Raising a lower bound with T1 and T2 operators, a few at a time: 8 electrons in 6 orbitals of nitrous acid with its O1–N bond stretched to 3.20 Å

Nitrous acid (HNO₂, SMILES ON=O, with its heavy atoms numbered from the left), with its O1–N bond stretched from 1.33 to 3.20 Å. Bond lengths in Å: N–O3 1.19; O1–H 0.99. We keep 8 electrons in 6 localized RHF/def2-SVP orbitals, and freeze the other 16. Filled in the mean field: 1 = σ(O1–H), 2 = sp(O1), 3 = p(O1), 4 = σ(O1–N). Empty: 5 = σ*(O1–N–O3), 6 = σ*(O1–H).

Let a_p and b_p remove an up and a down electron from orbital p, and E_pq = a_p†a_q + b_p†b_q. Then H = Σ h_pq E_pq + ½ Σ (pq|rs) (E_pq E_rs − δ_qr E_ps) is defined by these rounded integrals, with h_pq = h_qp and (pq|rs) = (qp|rs) = (rs|pq). Any others are set to zero. That can drop small repulsion integrals, apart from their mean field, which we add to h. With that and the rounding, this H is only a model of the active space. Energies are in millihartree.
h11 = −4885, h22 = −5064, h33 = −4693, h44 = −3523, h55 = −2596, h66 = −3489, h12 = −394, h14 = −13, h16 = −910, h24 = −17, h25 = −20, h26 = 11, h45 = −1369, h46 = 2, h56 = −2
(11|11) = 838, (11|22) = 556, (11|33) = 643, (11|44) = 448, (11|55) = 312, (11|66) = 701, (22|22) = 859, (22|33) = 725, (22|44) = 502, (22|55) = 352, (22|66) = 514, (33|33) = 770, (33|44) = 481, (33|55) = 337, (33|66) = 557, (44|44) = 455, (44|55) = 400, (44|66) = 394, (55|55) = 450, (55|66) = 281, (66|66) = 660
(12|12) = 22, (13|13) = 58, (14|14) = 34, (15|15) = 18, (16|16) = 179, (23|23) = 120, (24|24) = 71, (25|25) = 41, (26|26) = 43, (34|34) = 23, (35|35) = 13, (36|36) = 27, (45|45) = 217, (46|46) = 15, (56|56) = 9
(11|12) = 42, (11|16) = 96, (11|24) = −4, (11|26) = 61, (11|45) = 214, (11|46) = 5, (22|12) = −7, (22|16) = 168, (22|24) = −7, (22|26) = −68, (22|45) = 246, (22|46) = −4, (22|56) = −7, (33|12) = 39, (33|16) = 172, (33|45) = 234, (44|12) = 22, (44|14) = 6, (44|16) = 103, (44|24) = 8, (44|25) = 8, (44|45) = 77, (55|12) = 13, (55|14) = 5, (55|16) = 65, (55|24) = 8, (55|25) = 8, (55|45) = −55, (66|12) = 17, (66|14) = −4, (66|16) = 32, (66|26) = 48, (66|45) = 179, (66|46) = 5
(12|16) = 29, (12|26) = 21, (12|45) = 17, (13|23) = 48, (13|36) = 31, (14|15) = 25, (14|16) = 4, (14|24) = 28, (14|25) = 21, (14|46) = 17, (14|56) = 14, (15|24) = 21, (15|25) = 16, (15|46) = 13, (15|56) = 11, (16|26) = −16, (16|45) = 72, (23|36) = 23, (24|25) = 54, (24|45) = −4, (24|46) = 12, (24|56) = 10, (25|46) = 9, (25|56) = 8, (34|35) = 17, (46|56) = 11

E₀ is the lowest energy of this finite-basis H for 8 electrons with total spin 0. ⟨H⟩ is linear in the moments γ_pq = ⟨E_pq⟩ and Γ(pq|rs) = ⟨E_pq E_rs⟩ − δ_qr γ_ps, the spin-free one- and two-electron reduced density matrices (RDMs). As H is real, we can take the state to be real, with γ_pq = γ_qp and Γ(pq|rs) = Γ(rs|pq) = Γ(qp|sr). Minimizing ⟨H⟩ over all values of the moments that meet a chosen set of necessary conditions is a semidefinite program, and gives a lower bound (the variational 2-RDM method, or bootstrap).

Our operators are the excitations E_pq, the triplet excitations M_pq = √6 b_p†a_q, the singlet pairs S_pq = b_q a_p + b_p a_q, the triplet pairs T_pq = √6 a_q a_p, the hole pairs S† and T†, and c_p = √2 a_p and c†. The square roots only clear fractions. Averaging a state over all directions of its spin leaves γ and Γ unchanged, so we always do so, for trial states too. Then γ and Γ determine the averages of our operators' products, through ⟨a_p†a_q⟩ = γ_pq/2, ⟨a_p†b_r†b_s a_q⟩ = [2Γ(pq|rs) + Γ(ps|rq)]/6 and ⟨a_p†a_r†a_s a_q⟩ = [Γ(pq|rs) − Γ(ps|rq)]/6, and the same with a and b exchanged.

The N-representability conditions that we impose are:
- Sum rules, two for the number of electrons and one for the total spin: Σ γ_pp = 8, Σ_r Γ(pq|rr) = 7γ_pq and Σ_r Γ(pr|rq) = −2γ_pq.
- The square O†O has ⟨O†O⟩ ≥ 0 for every real combination O of the operators in a chosen basis, so that their moment matrix ⟨A†B⟩ is positive semidefinite. It has a block for each type of operator, and the constant 1 counts as type E. Complete blocks give the P (S, T), Q (S†, T†) and G (E, M) conditions.

For a cubic operator O, the three-body terms cancel in the anticommutator {O†, O} = O†O + OO†, which we take as its square. So ⟨{O†, O}⟩ ≥ 0 is one more condition on the same moments (Erdahl). Cubic operators in the basis get blocks of their own, with entries ⟨{A†, B}⟩. The blocks Ec and Ma hold the products E_pq c_r (spin 1/2) and M_pq a_r (spin 3/2), and if complete they give the T2 condition. Sc and Ta hold S_pq c_r (spin 1/2) and T_pq a_r (spin 3/2), and give T1. Not all are independent, as S_pq c_r + S_qr c_p + S_rp c_q = 0. As in the T2′ condition, block Ec can also take linear operators L′ and L″, through ⟨(O + L′)†(O + L′) + (O + L″)(O + L″)†⟩ ≥ 0. We still write this as ⟨{O†, O}⟩, counting L′ and L″ among O's terms and marking them, as in c1′ and c1″.

This H is small enough to diagonalize, so we do that first. To make a trial state, we take the main kets of the exact lowest state, and optimize and round their amplitudes. This trial state, which we don't normalize, gives an upper bound. In its kets, pq creates the singlet pair a_p†b_q† + a_q†b_p†, and pp creates a_p†b_p†.
ψ = 500|11 22 35 44⟩ − 323|11 22 34 55⟩ − 46|22 35 44 66⟩ + 31|22 34 55 66⟩ − 16|13 22 44 56⟩ + 13|11 22 36 44⟩ − 12|12 35 44 66⟩ + 11|13 22 46 55⟩ − 10|11 35 44 66⟩ + 10|16 22 35 44⟩ − 9|11 22 34 56⟩ + 8|12 34 55 66⟩ + 7|11 25 36 44⟩ + 7|11 34 55 66⟩ − 6|11 22 35 66⟩ + 6|11 23 44 55⟩ + 5|11 22 34 66⟩ − 4|11 24 36 55⟩ + 3|11 23 44 56⟩ − 3|13 22 44 55⟩ − 2|11 22 36 45⟩ − 2|11 22 36 55⟩ − 2|13 22 44 66⟩ − 2|16 22 34 55⟩ − |14 22 35 66⟩
Its energy is U ≈ −20835.027. The orbitals hold 1.98, 2.00, 1.00, 1.71, 1.29 and 0.03 electrons, each rounded separately. By the gap we mean U minus the lower bound, and by a gain or loss a rise or fall of the lower bound. We also use E₀ to judge our progress and decide when to stop.

We start with every linear and quadratic operator in the basis. The bound is then −20837.164.

At each step we look for single operators or small groups that would rule out the current minimizer, and shortlist them, mainly by cheap estimates that use ψ. We try each candidate by solving again, and keep the one that raises the bound most per operator. Those that we show or work through are picked afterwards: the winner, and a sample that favours large gains and violations. Choices are made before rounding, and ties or very near ties are broken arbitrarily. Gains, losses and computed bounds follow from the rounded gaps, so a very small gain or loss shows as zero. Moments, matrix entries, weights and other diagnostics are each rounded from unrounded values, so they can disagree in the last digits, or show as zero when small. Numbers are computed in floating point unless they are called proved. Proved bounds are rounded outwards, and the windows between them come from the printed numbers. By the minimizer we mean the optimal moments, taken near their analytic centre if they aren't unique.

The dual solution is a certificate: it writes ⟨H⟩ as the bound plus nonnegative terms, such as weighted squares. A term's slack is its value in ψ, so the slacks add up to the gap and show where the bound, or ψ, falls short. In a tight certificate, an operator's square can therefore have a large weight only if the operator nearly annihilates ψ. A certificate's split into squares isn't unique, so squares that we quote in different places can come from different splits.

Step 1. The gap is 2.137. We try 13 candidates, and show 6.
Slack in each block or other part of the certificate, leaving out any that rounds to zero: E 0.70, M 0.62, S 0.09, S† 0.59, T† 0.14.
Terms with most slack, taking at most one from each block: the square of M16 + 0.53 M66 − 0.16 M21 − 0.13 M44 + … with weight 119 has 0.36; the square of S23† + 0.84 S13† + 0.09 S36† + 0.04 S34† + … with weight 95 has 0.28.
Gains from some candidates: E36c1 → 0.011; M11a5, M33a6 and M61a6 → 0.199; M14a6, M33a4 and M33a5 → 0.155; M14a6, M33a4, M33a5 and M61a5 → 0.317; M33a6 and M61a6 → 0.135; S11c3, S13c6, S36c1 and S66c3 → 0.205.
A larger group can help where its members can't. So when progress is slow, we may also add many of a block's operators at once, and repeatedly drop those that the certificate needs least. Of the groups along the way that are small enough for one step (never over 14) and keep over 15% of the gain that the pruning starts with, we take the one that gains most per operator. Blocks that are hardly violated or lack fewer than four operators are left out. A dash means that the operators added gain too little to be worth pruning, or that pruning left no such group. In blocks Ec, Ma and Sc the pruning starts from only 64 of the missing operators.
block | lowest eigenvalue if complete | missing operators | gain from all | group left by pruning | its gain | per operator
Ec | −0.025 | 228 | 2.082 | E22c6, E31c3, E33c6, E36c3, E44c5, E44c6, E46c4, E55c6, E56c5, E61c1, c6′, c6″ | 0.592 | 0.049
Ma | −0.024 | 90 | 1.517 | M11a4, M11a5, M12a5, M15a6, M21a5, M44a5, M54a5, M54a6, M61a5, M64a5, M64a6, M65a6 | 1.027 | 0.086
Sc | −0.021 | 90 | 1.525 | S11c2, S11c3, S13c6, S22c1, S36c1, S44c1, S45c1, S66c1, S66c2, S66c3 | 0.404 | 0.040
We keep M11a4, M11a5, M12a5, M15a6, M21a5, M44a5, M54a5, M54a6, M61a5, M64a5, M64a6 and M65a6.

In tables, O combines the new operators, and perhaps some already in the basis, so that its square has a negative average at the minimizer.

Steps 2 to 4, showing only what we keep:
step | gap | add | O | ⟨{O†, O}⟩ | in ψ | gain
2 | 1.110 | M12a4 | (no short one found with round coefficients and a sizeable violation) | – | – | 0.076
3 | 1.034 | M44a6 | M44a5 + 0.64 M54a5 + 0.04 M44a6 + 0.02 M54a6 + 0.02 M64a5 | −0.00087 | 0.00061 | 0.065
4 | 0.969 | M51a5 | (no short one found with round coefficients and a sizeable violation) | – | – | 0.054

If a square averages to −v at the minimizer, forcing it up to zero should raise the bound by about kv²/2, where k is its stiffness. A new operator often gains more than that, since it allows other squares too. One extra solve gives the stiffness of every square: 1/k = gᵀ(∇²Φ)⁻¹g, where g is the gradient of that average with respect to the independent moments, and Φ = −μ Σ log det is the interior-point solver's barrier, summed over the blocks and scalar inequalities, at the central path's point with μ = gap/200.

Step 5. The gap is 0.915. We try 30 candidates, and show 6.
Slack by part: E 0.42, M 0.07, S 0.06, S† 0.21, T† 0.04, Ma 0.12.
Terms with most slack: the square of E55 − 0.74 E45 + 0.73 E44 − 2.81 + … with weight 153 has 0.21; the square of S23† + 0.4 S13† + 0.04 S36† + … with weight 368 has 0.10.
add | lowest eigenvector of the enlarged matrix | eigenvalue −v | eigenvector's square in ψ | k | kv²/2 | gain
M14a6 | 0.6 M44a5 + 0.4 M11a4 + 0.4 M54a5 − 0.3 M14a6 + … | −0.0016 | 0.00057 | 13000 | 0.017 | 0.051
M24a6, M33a4, M33a5 | 0.7 M33a5 − 0.5 M64a6 − 0.4 M33a4 − 0.2 M11a5 + … | −0.0016 | 0.0012 | 13000 | 0.017 | 0.041
M33a6 | 0.6 M44a5 + 0.5 M65a6 + 0.4 M54a5 + 0.06 M33a6 + … | −0.00034 | 0.00058 | 22000 | 0.001 | 0.006
M55a6 | 0.6 M44a5 + 0.5 M65a6 + 0.4 M54a5 − 0.06 M55a6 + … | −0.00038 | 0.00061 | 18000 | 0.001 | 0.006
M61a4 | 0.7 M44a5 + 0.5 M11a4 + 0.4 M54a5 + 0.03 M61a4 + … | −0.0014 | 0.00063 | 28000 | 0.027 | 0.052
S44c6, S45c6, S55c6 | 0.8 S45c6 − 0.6 S55c6 − 0.3 S44c6 | −0.0064 | 0.0013 | 1500 | 0.031 | 0.038
We keep M61a4, which takes two electrons from σ(O1–H) and σ(O1–N) and puts one into σ*(O1–H).

Step 6. The gap is 0.863. We try 30 candidates, and show 10.
The minimizer has Γ(33|66) = 0.034 (0.025 in ψ) and Γ(33|45) = 0.4523 (0.4552 in ψ; coefficient 468 in ⟨H⟩, counting every term with this moment). For A = M35a6 and B = M34a6,
⟨{A†, A}⟩ = 3γ33 − 2Γ(33|55) − 2Γ(33|66) − Γ(35|53) − Γ(36|63) + Γ(55|66) − Γ(56|65) = 0.0068
⟨{A†, B}⟩ = −2Γ(33|45) − Γ(34|53) + Γ(45|66) − Γ(46|65) = 0.0172, ⟨{B†, B}⟩ = 3γ33 − 2Γ(33|44) − 2Γ(33|66) − Γ(34|43) − Γ(36|63) + Γ(44|66) − Γ(46|64) = 0.022
So O = A − 0.7B has ⟨{O†, O}⟩ = −0.0065, against 0.00030 in ψ.
Adding M34a6 and M35a6 would give the enlarged matrix the lowest eigenvalue −0.0045, whose eigenvector's square has stiffness 180, which suggests a gain of 0.002. They gain 0.004, though neither helps alone.
Other candidates:
add | eigenvector | −v | in ψ | k | kv²/2 | gain
M21a4 | 0.7 M44a5 + 0.4 M54a5 + 0.4 M11a5 + 0.2 M21a4 + … | −0.00038 | 0.00026 | 100000 | 0.007 | 0.032
M22a5 | 0.6 M11a5 − 0.5 M65a6 + 0.4 M64a6 + 0.3 M22a5 + … | −0.00025 | 0.00020 | 270000 | 0.008 | 0.017
M24a6, M33a4, M33a5 | 0.7 M33a5 − 0.4 M33a4 − 0.4 M64a6 − 0.3 M11a5 + … | −0.0022 | 0.0011 | 10000 | 0.024 | 0.041
M33a4 | 0.7 M11a5 − 0.5 M65a6 + 0.4 M64a6 + 0.2 M33a4 + … | −0.00010 | 0.00039 | 410000 | 0.002 | 0.005
M41a5 | 0.5 M11a5 − 0.5 M65a6 + 0.4 M64a6 − 0.05 M41a5 + … | −0.000083 | 0.00022 | 150000 | 0.001 | 0.003
M41a6 | 0.7 M44a5 + 0.5 M54a5 − 0.4 M41a6 + 0.3 M11a4 + … | −0.00013 | 0.0010 | 14000 | <0.001 | 0.001
M61a6 | 0.5 M65a6 − 0.5 M11a5 − 0.5 M64a6 + 0.3 M61a6 + … | −0.00017 | 0.00059 | 130000 | 0.002 | 0.007
M62a4 | 0.8 M44a5 + 0.5 M54a5 + 0.3 M64a6 − 0.006 M62a4 + … | −0.00011 | 0.00032 | 670000 | 0.004 | 0.015
S44c6, S45c6, S55c6 | 0.8 S45c6 − 0.6 S55c6 − 0.3 S44c6 | −0.0076 | 0.0013 | 1300 | 0.038 | 0.052
We keep M21a4, which takes two electrons from σ(O1–H) and σ(O1–N) and puts one into sp(O1). Since M21a4 puts an electron into the nearly full sp(O1), and its adjoint puts an electron into the nearly full σ(O1–H), both nearly annihilate ψ, and its square averages to only 0.012 there. The new certificate has M21a4 in the square of M44a5 + 0.84 M11a5 + 0.74 M64a6 + 0.12 M21a4 + …, with weight 85, and its cross terms with M21a4 supply 15 of the coefficient 34 of Γ(12|66) in ⟨H⟩.

Step 7. The gap is 0.831. We try 40 candidates, and show 4.
Gains from some candidates: M34a6 and M35a6 → 0.003; M34a6, M35a6 and M53a5 → 0.003; M55a6 → 0.011; S44c6, S45c6 and S55c6 → 0.047.
We again add many operators at once and prune them. In blocks Ec, Ma and Sc the pruning starts from only 64 of the missing operators.
block | lowest eigenvalue if complete | missing operators | gain from all | group left by pruning | its gain | per operator
Ec | −0.019 | 228 | 0.777 | E11c6, E16c6, E22c1, E26c6, E44c1, E45c1, E45c6, E54c1, E55c1, E66c1, c1′, c1″ | 0.142 | 0.012
Ma | −0.0074 | 73 | 0.211 | M24a6, M33a5, M62a4 | 0.042 | 0.014
Sc | −0.013 | 90 | 0.477 | S11c2, S11c5, S11c6, S22c1, S22c6, S26c1, S33c1, S44c1, S44c6, S45c1, S45c6, S55c6, S66c1, S66c2 | 0.346 | 0.025
We keep S11c2, S11c5, S11c6, S22c1, S22c6, S26c1, S33c1, S44c1, S44c6, S45c1, S45c6, S55c6, S66c1 and S66c2.

Step 8. The gap is 0.485. We try 30 candidates, and show 7.
Terms with most slack: the square of S66c1 + 0.67 S11c6 + 0.42 S66c2 + 0.19 S26c1 + … with weight 54 has 0.08; the square of S23† + 0.39 S13† + 0.04 S36† + … with weight 287 has 0.07.
add | eigenvector | −v | in ψ | k | kv²/2 | gain
M14a6 | 0.8 M14a6 + 0.5 M15a6 − 0.2 M64a6 − 0.1 M11a4 + … | −0.0030 | 0.0027 | 290 | 0.001 | 0.008
M45a6 | 0.7 M44a5 + 0.4 M65a6 + 0.4 M54a5 − 0.1 M45a6 + … | −0.00056 | 0.00075 | 12000 | 0.002 | 0.006
M55a6 | 0.6 M44a5 + 0.5 M65a6 + 0.4 M54a5 − 0.09 M55a6 + … | −0.00079 | 0.00072 | 13000 | 0.004 | 0.025
S44c2 | 0.6 S66c1 + 0.5 S66c2 + 0.4 S45c6 + 0.007 S44c2 + … | −0.00017 | 0.00074 | 200000 | 0.003 | 0.007
S56c1 | 0.7 S66c1 − 0.4 S56c1 − 0.3 S45c6 + 0.3 S66c2 + … | −0.0027 | 0.0017 | 7300 | 0.027 | 0.037
S56c1, S66c4 | 0.7 S66c1 − 0.6 S56c1 + 0.2 S11c6 + 0.2 S26c1 + … | −0.0041 | 0.0017 | 4200 | 0.035 | 0.047
S66c4 | 0.8 S45c6 − 0.5 S55c6 − 0.3 S44c6 − 0.03 S66c4 + … | −0.00074 | 0.00031 | 36000 | 0.010 | 0.012
We keep S56c1, which takes three electrons from σ(O1–H), σ*(O1–N–O3) and σ*(O1–H). Since S56c1 takes an electron from the nearly empty σ*(O1–H), and its adjoint puts an electron into the nearly full σ(O1–H), both nearly annihilate ψ, and its square averages to only 0.015 there. The new certificate has S56c1 in the square of S66c1 − 0.73 S45c6 + 0.55 S11c6 − 0.14 S56c1 + …, with weight 25.

Step 9. The gap is 0.448. We try 29 candidates, and show 8.
The minimizer has Γ(44|55) = 1.989 (1.999 in ψ) and Γ(55|55) = 0.584 (0.588 in ψ). For A = S55c4, B = S44c5, C = S44c6 and D = S25c4,
⟨{A†, A}⟩ = 8 − 4γ44 − 8γ55 + 4Γ(44|55) + 4Γ(55|55) = 1.16242
⟨{A†, B}⟩ = 4γ45 − 4Γ(44|45) − 4Γ(45|55) = −1.80840, ⟨{B†, B}⟩ = 8 − 8γ44 − 4γ55 + 4Γ(44|44) + 4Γ(44|55) = 2.8144
⟨{A†, C}⟩ = −4Γ(45|65) = −0.0495, ⟨{B†, C}⟩ = −4γ56 + 4Γ(44|56) = 0.0862, ⟨{C†, C}⟩ = 8 − 8γ44 − 4γ66 + 4Γ(44|44) + 4Γ(44|66) = 0.074
⟨{A†, D}⟩ = −4γ25 + 2Γ(25|44) + 4Γ(25|55) = −0.040, ⟨{B†, D}⟩ = 2γ24 − 2Γ(24|44) − 2Γ(24|55) − 2Γ(25|54) = −0.013, ⟨{C†, D}⟩ = −2Γ(24|56) − 2Γ(26|54) = 0.03, ⟨{D†, D}⟩ = 4 − 2γ22 − 2γ44 − 2γ55 + Γ(22|44) + 2Γ(22|55) + 2Γ(25|52) + Γ(44|55) = 1.99
So O = A + 0.65B − 0.1C + 0.03D has ⟨{O†, O}⟩ = −0.0013, against 0.0017 in ψ.
Adding S25c4, S44c5 and S55c4 would give eigenvalue −0.0014 and stiffness 6800, so we expect 0.007. They gain 0.012, and separately they gain 0.003, 0.001 and 0.001.
Other candidates:
add | eigenvector | −v | in ψ | k | kv²/2 | gain
M14a6 | 0.8 M14a6 + 0.5 M15a6 − 0.2 M64a6 − 0.1 M11a4 + … | −0.0028 | 0.0027 | 290 | 0.001 | 0.008
M25a6 | 0.7 M65a6 − 0.5 M64a6 − 0.4 M11a5 + 0.012 M25a6 + … | −0.00013 | 0.00032 | 260000 | 0.002 | 0.007
M33a6 | 0.6 M44a5 + 0.5 M65a6 + 0.4 M54a5 + 0.09 M33a6 + … | −0.00081 | 0.00082 | 11000 | 0.004 | 0.013
M55a6 | 0.6 M44a5 + 0.5 M65a6 + 0.4 M54a5 − 0.1 M55a6 + … | −0.00089 | 0.00087 | 9200 | 0.004 | 0.015
M62a5 | 0.6 M44a5 + 0.6 M65a6 + 0.4 M54a5 − 0.009 M62a5 + … | −0.00018 | 0.00041 | 160000 | 0.003 | 0.007
S45c2 | 0.8 S66c1 + 0.5 S66c2 + 0.2 S45c6 + 0.014 S45c2 + … | −0.00023 | 0.00030 | 180000 | 0.005 | 0.012
S66c5 | 0.7 S45c6 − 0.5 S55c6 − 0.3 S44c6 + 0.025 S66c5 + … | −0.00083 | 0.00047 | 19000 | 0.007 | 0.013
We keep M55a6, which takes two electrons from σ*(O1–N–O3) and σ*(O1–H) and puts one into σ*(O1–N–O3).

Step 10. The gap is 0.433. We try 35 candidates, and show 10.
add | eigenvector | −v | in ψ | k | kv²/2 | gain
M14a6 | 0.8 M14a6 + 0.5 M15a6 − 0.2 M64a6 − 0.2 M44a5 + … | −0.0027 | 0.0027 | 330 | 0.001 | 0.008
M14a6, M62a4 | 0.8 M14a6 + 0.5 M15a6 − 0.08 M65a6 + 0.08 M11a5 + … | −0.0043 | 0.00080 | 250 | 0.002 | 0.014
M24a6 | 0.7 M65a6 − 0.5 M64a6 − 0.4 M11a5 − 0.022 M24a6 + … | −0.00016 | 0.00033 | 210000 | 0.003 | 0.009
M61a6 | 0.6 M11a5 + 0.5 M64a6 − 0.4 M65a6 − 0.2 M61a6 + … | −0.000068 | 0.00031 | 500000 | 0.001 | 0.004
S14c6 | 0.7 S45c6 − 0.4 S55c6 − 0.4 S11c6 + 0.3 S14c6 + … | −0.00055 | 0.0011 | 7200 | 0.001 | 0.002
S25c4 | 0.7 S66c1 − 0.5 S45c6 + 0.3 S55c6 − 0.005 S25c4 + … | −0.000048 | 0.00051 | 540000 | 0.001 | 0.003
S45c2 | 0.7 S66c1 + 0.6 S66c2 + 0.2 S45c6 + 0.014 S45c2 + … | −0.00024 | 0.00034 | 180000 | 0.005 | 0.012
S55c2 | 0.9 S66c1 + 0.4 S66c2 + 0.2 S11c6 + 0.006 S55c2 + … | −0.000059 | 0.00040 | 440000 | 0.001 | 0.004
S66c4 | 0.7 S45c6 − 0.5 S55c6 − 0.3 S44c6 − 0.04 S66c4 + … | −0.00077 | 0.00056 | 16000 | 0.005 | 0.012
S66c5 | 0.7 S45c6 − 0.5 S55c6 − 0.3 S44c6 + 0.023 S66c5 + … | −0.00071 | 0.00048 | 19000 | 0.005 | 0.011
We keep S45c2, which takes three electrons from sp(O1), σ(O1–N) and σ*(O1–N–O3).

Step 11. The gap is 0.421. We try 38 candidates, and show 8.
add | eigenvector | −v | in ψ | k | kv²/2 | gain
M14a6 | 0.8 M14a6 + 0.5 M15a6 − 0.2 M64a6 − 0.1 M44a5 + … | −0.0037 | 0.0028 | 310 | 0.002 | 0.011
M14a6, M62a4, M62a5 | 0.8 M14a6 + 0.5 M15a6 + 0.1 M11a5 − 0.08 M64a6 + … | −0.0059 | 0.00029 | 250 | 0.004 | 0.025
M24a6 | 0.7 M65a6 − 0.5 M64a6 − 0.4 M11a5 − 0.021 M24a6 + … | −0.00016 | 0.00032 | 230000 | 0.003 | 0.010
M62a5 | 0.6 M65a6 + 0.6 M44a5 + 0.4 M54a5 − 0.01 M62a5 + … | −0.00019 | 0.00042 | 150000 | 0.003 | 0.008
S15c6 | 0.7 S45c6 − 0.5 S55c6 − 0.3 S44c6 + 0.2 S15c6 + … | −0.00014 | 0.00066 | 15000 | <0.001 | 0.001
S46c1 | 0.6 S45c6 − 0.6 S11c6 − 0.3 S55c6 − 0.1 S46c1 + … | −0.00020 | 0.0012 | 38000 | 0.001 | 0.002
S66c4 | 0.7 S45c6 − 0.5 S55c6 − 0.3 S44c6 − 0.04 S66c4 + … | −0.00074 | 0.00056 | 14000 | 0.004 | 0.010
S66c5 | 0.7 S45c6 − 0.5 S55c6 − 0.3 S44c6 + 0.023 S66c5 + … | −0.00066 | 0.00048 | 16000 | 0.003 | 0.010
We keep M14a6, which takes two electrons from σ(O1–N) and σ*(O1–H) and puts one into σ(O1–H). The new certificate has M14a6 in the square of M44a5 + 0.64 M11a5 + 0.64 M54a5 − 0.38 M65a6 − 0.1 M14a6 + …, with weight 94, and its cross terms with M14a6 supply 18 of the coefficient 28 of Γ(14|56) in ⟨H⟩.

Step 12. The gap is 0.410. We try 45 candidates, and show 10.
Slack by part: E 0.095, M 0.031, S 0.009, S† 0.116, T† 0.014, Ma 0.068, Sc 0.077.
The minimizer has Γ(44|55) = 1.990 (1.999 in ψ) and γ55 = 1.288 (1.294 in ψ). For A = E11c6, B = E44c6, C = E55c6 and D = E61c1,
⟨{A†, A}⟩ = 2γ11 + 2Γ(11|11) = 7.902107
⟨{A†, B}⟩ = 2Γ(11|44) = 6.752682, ⟨{B†, B}⟩ = 2γ44 + 2Γ(44|44) = 6.24284
⟨{A†, C}⟩ = 2Γ(11|55) = 5.103974, ⟨{B†, C}⟩ = 2Γ(44|55) = 3.97976, ⟨{C†, C}⟩ = 2γ55 + 2Γ(55|55) = 3.74390
⟨{A†, D}⟩ = −2Γ(16|16) = 0.36992, ⟨{B†, D}⟩ = 0, ⟨{C†, D}⟩ = 0, ⟨{D†, D}⟩ = γ66 + Γ(11|11) − Γ(11|66) = 1.9881
So O = A − 0.66B − 0.66C − 0.186D has ⟨{O†, O}⟩ = −0.00012, against 0.011 in ψ.
Adding E11c6, E44c6, E55c6 and E61c1 would give eigenvalue −0.000070 and stiffness 1500, so we expect less than 0.001. They gain 0.000.
Other candidates:
add | eigenvector | −v | in ψ | k | kv²/2 | gain
M24a6, M25a6, M62a5 | 0.5 M14a6 + 0.5 M65a6 − 0.4 M64a6 + 0.3 M15a6 + … | −0.0023 | 0.00080 | 1600 | 0.004 | 0.023
M24a6, M33a4, M33a5, M62a5 | 0.5 M14a6 + 0.4 M65a6 − 0.4 M64a6 + 0.3 M15a6 + … | −0.0026 | 0.00060 | 2300 | 0.008 | 0.041
M24a6, M33a5, M62a5 | 0.6 M14a6 − 0.4 M64a6 + 0.4 M65a6 + 0.4 M15a6 + … | −0.0023 | 0.00058 | 1900 | 0.005 | 0.028
M33a5 | 0.4 M54a5 − 0.4 M14a6 + 0.4 M44a5 − 0.3 M33a5 + … | −0.00015 | 0.00093 | 7600 | <0.001 | 0.002
M62a4 | 0.8 M14a6 + 0.5 M15a6 + 0.2 M11a5 − 0.022 M62a4 + … | −0.0011 | 0.00089 | 460 | <0.001 | 0.006
M62a5 | 0.7 M14a6 + 0.4 M15a6 + 0.4 M65a6 − 0.025 M62a5 + … | −0.0014 | 0.0010 | 940 | 0.001 | 0.008
S14c2 | 0.6 S66c1 + 0.5 S66c2 + 0.5 S45c6 − 0.005 S14c2 + … | −0.000084 | 0.00055 | 290000 | 0.001 | 0.003
S46c1 | 0.7 S45c6 − 0.5 S11c6 − 0.4 S55c6 − 0.2 S46c1 + … | −0.00027 | 0.0011 | 30000 | 0.001 | 0.002
S66c5 | 0.7 S45c6 − 0.5 S55c6 − 0.3 S44c6 + 0.023 S66c5 + … | −0.00064 | 0.00048 | 18000 | 0.004 | 0.009
We keep M24a6, M33a4, M33a5 and M62a5.

Step 13. The gap is 0.369. We try 31 candidates, and show 6.
add | eigenvector | −v | in ψ | k | kv²/2 | gain
M32a3 | 0.8 M33a5 − 0.5 M33a4 − 0.3 M64a6 − 0.011 M32a3 + … | −0.00032 | 0.00044 | 470000 | 0.024 | 0.026
M52a5 | 0.8 M33a5 − 0.4 M33a4 − 0.4 M64a6 + 0.011 M52a5 + … | −0.00022 | 0.00050 | 600000 | 0.015 | 0.016
M62a4 | 0.6 M33a5 − 0.5 M64a6 − 0.4 M33a4 + 0.015 M62a4 + … | −0.00052 | 0.00055 | 150000 | 0.020 | 0.023
S14c2 | 0.6 S66c1 + 0.5 S45c6 + 0.4 S66c2 − 0.005 S14c2 + … | −0.000074 | 0.00057 | 370000 | 0.001 | 0.003
S66c4 | 0.6 S45c6 − 0.5 S55c6 + 0.4 S66c1 − 0.04 S66c4 + … | −0.00073 | 0.00053 | 21000 | 0.006 | 0.013
S66c5 | 0.7 S45c6 − 0.5 S55c6 + 0.4 S66c1 + 0.023 S66c5 + … | −0.00062 | 0.00045 | 27000 | 0.005 | 0.012
We keep M32a3, which takes two electrons from sp(O1) and p(O1) and puts one into p(O1).

Steps 14 to 17, showing only what we keep:
step | gap | add | O | ⟨{O†, O}⟩ | in ψ | gain
14 | 0.343 | M62a4 | (no short one found with round coefficients and a sizeable violation) | – | – | 0.047
15 | 0.296 | S66c4 | S45c6 − 0.7 S55c6 − 0.4 S44c6 − 0.03 S66c4 − 0.02 S45c1 + 0.016 S44c1 | −0.00062 | 0.00060 | 0.020
16 | 0.276 | M41a4 | (no short one found with round coefficients and a sizeable violation) | – | – | 0.007
17 | 0.269 | M45a6 | (no short one found with round coefficients and a sizeable violation) | – | – | 0.004

At steps 6, 9 and 16 we also tried adding many operators at once and pruning them, but got no better small group. With 44 operators added, the bound is −20835.292 and the gap is 0.265. We stop here, after trying two more steps and undoing them, because they gain little per operator. The first one's best candidate, M21a2, would gain only 0.003. Adding many operators at once and pruning them gives no better small group.

To judge what completing one block would gain, we can add up kv²/2 over the negative eigenvectors that it would have at the last minimizer:
block | lowest eigenvalue | Σ kv²/2 | gain
Ec | −0.010 | 0.12 | 0.211
Ma | −0.0022 | 0.012 | 0.037
Sc | −0.0041 | 0.016 | 0.040
Ta | 0.0001 | 0 | 0.000
Completing every cubic block would leave a gap of 0.053.

The sum-of-squares certificate for the conditions that we chose, rounded to rational numbers and verified in exact arithmetic, proves E₀ ≥ −20835.292. These are some of its main squares:
weight | operator | slack
286 | E16 − 0.29 E55 + 0.24 E45 + 0.82 + … | 0.027
55 | E55 − 0.94 E45 + 0.77 E44 − 2.62 + … | 0.023
124 | M33a5 − 0.57 M33a4 + 0.53 M44a5 + 0.36 M11a5 + … | 0.037
82 | S66c1 + 0.36 S11c6 + 0.25 S66c2 + 0.16 S26c1 + … | 0.035
81 | M44a5 + 0.74 M54a5 + 0.36 M11a5 + 0.29 M64a6 + … | 0.020
64 | M11a5 − 0.62 M11a4 + 0.47 M64a6 − 0.35 M65a6 + … | 0.023
The sum E44 + E55 counts the electrons in σ(O1–N) and σ*(O1–N–O3) together, and that number fluctuates much less than its parts: its variance is 0.0017 in ψ, against 0.21 for E55 alone.
To see why M33a5 and M33a4 go together, note that M33a5|11 22 34 55⟩ = −M33a4|11 22 35 44⟩. These kets have amplitudes −323 and 500 in ψ, so they cancel in M33a5 − 0.65 M33a4. Its square averages to 0.012 in ψ, against 0.89 for M33a5 alone.
Note that M44a5|11 22 34 55⟩ = M54a5|11 22 35 44⟩. These kets have amplitudes −323 and 500 in ψ, so they cancel in M44a5 + 0.65 M54a5. Its square averages to 0.0024 in ψ, against 0.88 for M44a5 alone.

With the trial state, we have proved −20835.292 ≤ E₀ ≤ −20835.026, a window of 0.266. Our earlier diagonalization gave E₀ ≈ −20835.077, so the lower bound is off by 0.215 and the upper by 0.051.